Lattice gas on the edge-decorated honeycomb lattice, with a hard core, V₃, V₄, ε_A and ε_B

The infinite edge-decorated honeycomb lattice has sites (2,0), (0,2) of type A and (3,0), (1,1), (0,3) of type B, repeated with periods (2,2) and (−2,4), with metric R² = x² + xy + y². Each site has an occupation n = 0 or 1, and H = Σ V nᵢnⱼ, counting each pair once, with couplings labelled by symmetry class. No two particles may form a pair of class 1 or 2. A particle also costs ε_A on type A and ε_B on type B.

class | R² | example | pairs per site
1 | 1 | (2,0) to (1,1), A–B | 6/5
2 | 3 | (3,0) to (1,1), B–B | 6/5
3 | 4 | (2,0) to (0,2), A–A | 3/5
4 | 7 | (0,2) to (3,0), A–B | 12/5

Bound the least energy per site E₀ at each density θ from 0 to close packing, for (V₃, V₄, ε_A, ε_B) = (3, 1, 0, 2) and (5, 2, 5, 0).

With spatial averages θ = ⟨n⟩ and P = ⟨nᵢnⱼ⟩, the energy per site is E = (3/5)V₃P₃ + (12/5)V₄P₄ + (2/5)ε_A θ_A + (3/5)ε_B θ_B. An inequality that holds in every state of a small cluster can be averaged over all the cluster's symmetry images. That makes it a linear constraint on these moments in any configuration, periodic or not. Below, a, b, c, … are the values on a cluster's sites, in order, and brackets give the classes of their pairs. Coexisting domains of two structures attain the chord between their points (θ, E). Kanamori's method proves a chord to be E₀ by writing E minus the chord as a sum of nonnegative terms. Overall θ = (2θ_A + 3θ_B)/5.

For (3, 1, 0, 2), E = (6/5)θ_B + (9/5)P₃ + (12/5)P₄. A search of periodic cells suggests these structures, with moments (θ_A, θ_B, P₃, P₄):
I: the empty lattice; (0, 0, 0, 0); θ = 0, E = 0
II: particles only where x − y ≡ 2 mod 3 (5-site cell); (1/2, 0, 0, 0); θ = 1/5, E = 0
III: particles on type A and vacancies on type B; (1, 0, 1, 0); θ = 2/5, E = 9/5

Chord I–II is exact, as E = (6/5)θ_B + (9/5)P₃ + (12/5)P₄ ≥ 0.
On the pair a (3,0), b (0,2) [types BA; in class 4], L₁ = ⟨a(1−b)⟩ = θ_B − P₄ ≥ 0.
On the 5-site cluster a (2,−1), b (2,0), c (3,0), d (1,1), e (0,2) [types BABBA; ab, ac, ad, bc, bd, cd, de excluded; be in class 3; ae, ce in 4], the integer N = a+b+c+d+e has ⟨N⟩ = 2θ_A + 3θ_B and ⟨N²⟩ = 2θ_A + 3θ_B + 2P₃ + 4P₄, so (N−1)(N−2) ≥ 0 gives L₂ = 1 − 2θ_A − 3θ_B + P₃ + 2P₄ ≥ 0.
Chord II–III is exact, as E − (9θ − 9/5) = (6/5)L₁ + (9/5)L₂ ≥ 0.
On (2,0), (3,0), (1,1) [types ABB; all pairs excluded], only one particle fits, so L₃ = 1 − θ_A − 2θ_B ≥ 0.
Also 2/5 − θ = (3/10)L₃ + (1/10)(1 − θ_A), so III is close-packed.

So at chemical potential μ the ground state has θ = 1/5 for 0 < μ < 9. A linear program at fixed θ also bounds E₀, starting from the range that the one-site moments leave each term alone (Fréchet's inequalities). The table gives its bound at the θ of II and III as larger clusters are admitted, and the worst gap there, relative to |E| = 9/5 of III.

θ | 1/5 | 2/5 | gap
each term alone (Fréchet) | 0 | 2/5 | 78%
plus L on ≤ 3 sites | 0 | 9/5 | 0
plus L on ≤ 5 sites | 0 | 9/5 | 0

For (5, 2, 5, 0), E = 2θ_A + 3P₃ + (24/5)P₄. The candidates are:
I: θ = 0, E = 0
IV: particles only where x − y ≡ 0 mod 6 (5-site cell); (0, 1/3, 0, 0); θ = 1/5, E = 0
V: particles only where 7x + 2y ≡ 2, 3, 4 mod 18 (15-site cell); (1/3, 2/9, 0, 1/6); θ = 4/15, E = 22/15
VI: particles only at (2,−7), (0,−4), (2,−2), (−1,−1), (−4,0), (3,0), (10,0), (−7,2), (−2,2), (0,2), (4,2), (1,4), (0,10), with periods (6,6), (−6,12) (45-site cell); (4/9, 5/27, 2/27, 5/27); θ = 13/45, E = 2
III: θ = 2/5, E = 5

Chord I–IV is exact, as E = 2θ_A + 3P₃ + (24/5)P₄ ≥ 0.
On a (2,−1), b (2,0), c (3,0), d (0,2) [types BABA; ab, ac, bc excluded; bd in 3; ad, cd in 4], N = a+b+c−d has ⟨N⟩ = 2θ_B and ⟨N²⟩ = 2θ_A + 2θ_B − 2P₃ − 4P₄, so N(N−1) ≥ 0 gives L₄ = θ_A − P₃ − 2P₄ ≥ 0.
Chord IV–V is exact, as E − (22θ − 22/5) = (22/5)L₂ + 2L₄ + (3/5)P₃ ≥ 0.
On a (3,−3), b (0,−2), c (1,−2), d (2,−2), e (−1,−1), f (2,−1), g (5,−1), k (2,0), l (3,0), m (4,0), o (−2,1), p (1,1), r (4,1), s (−2,2), t (−1,2), u (0,2), v (0,3) [types BABABBBABABBBABAB], add these lines, whose means follow the arrows:
  8k + 6(b + s) → 20θ_A
  5(a + v) + 2(f + p) − 2(c + t) − 4l → 6θ_B
  −3(ab + sv) − 4(ck + kt) − 5(ak + kv) − 6(bf + bo + dp + es + fm + fu + mp + ps) → −72P₄
  2(cp + ft) − 2(al + lv) → 0, in a further class 5, with R² = 9
  6(dm + mu) − 3(bk + ks) − 6bs → 0, in a further class 6, with R² = 12
  2(cl + lt) − 2(ap + fv) → 0, in a further class 6′, with R² = 12
  6(ep + fo) − 6(ag + rv) → 0, in a further class 6″, with R² = 12
Over 1,035 allowed states the least sum is −4, so L₅ = 2 + 10θ_A + 3θ_B − 36P₄ ≥ 0.
On a cluster of 24 sites, optimized weights (not listed), checked on all 13,109 allowed states, give L₆ = 3θ_A + 5θ_B − 12P₄ ≥ 0.
Chord V–VI is not proved: E − (24θ − 247/50) = (737/150)L₂ + (287/150)L₄ + (1/75)L₅ + (3/50)L₆ ≥ 0 falls 1/150 short, at moments (2/5, 1/5, 1/30, 11/60) for which no structure was found.
Chord VI–III is exact, as E − (27θ − 29/5) = (6/5)L₁ + (29/5)L₂ + (14/5)L₄ ≥ 0.
So θ = 1/5 for 0 < μ < 22. This leaves out the structures next to an unproved chord.

The searches whose results were kept took 1 s.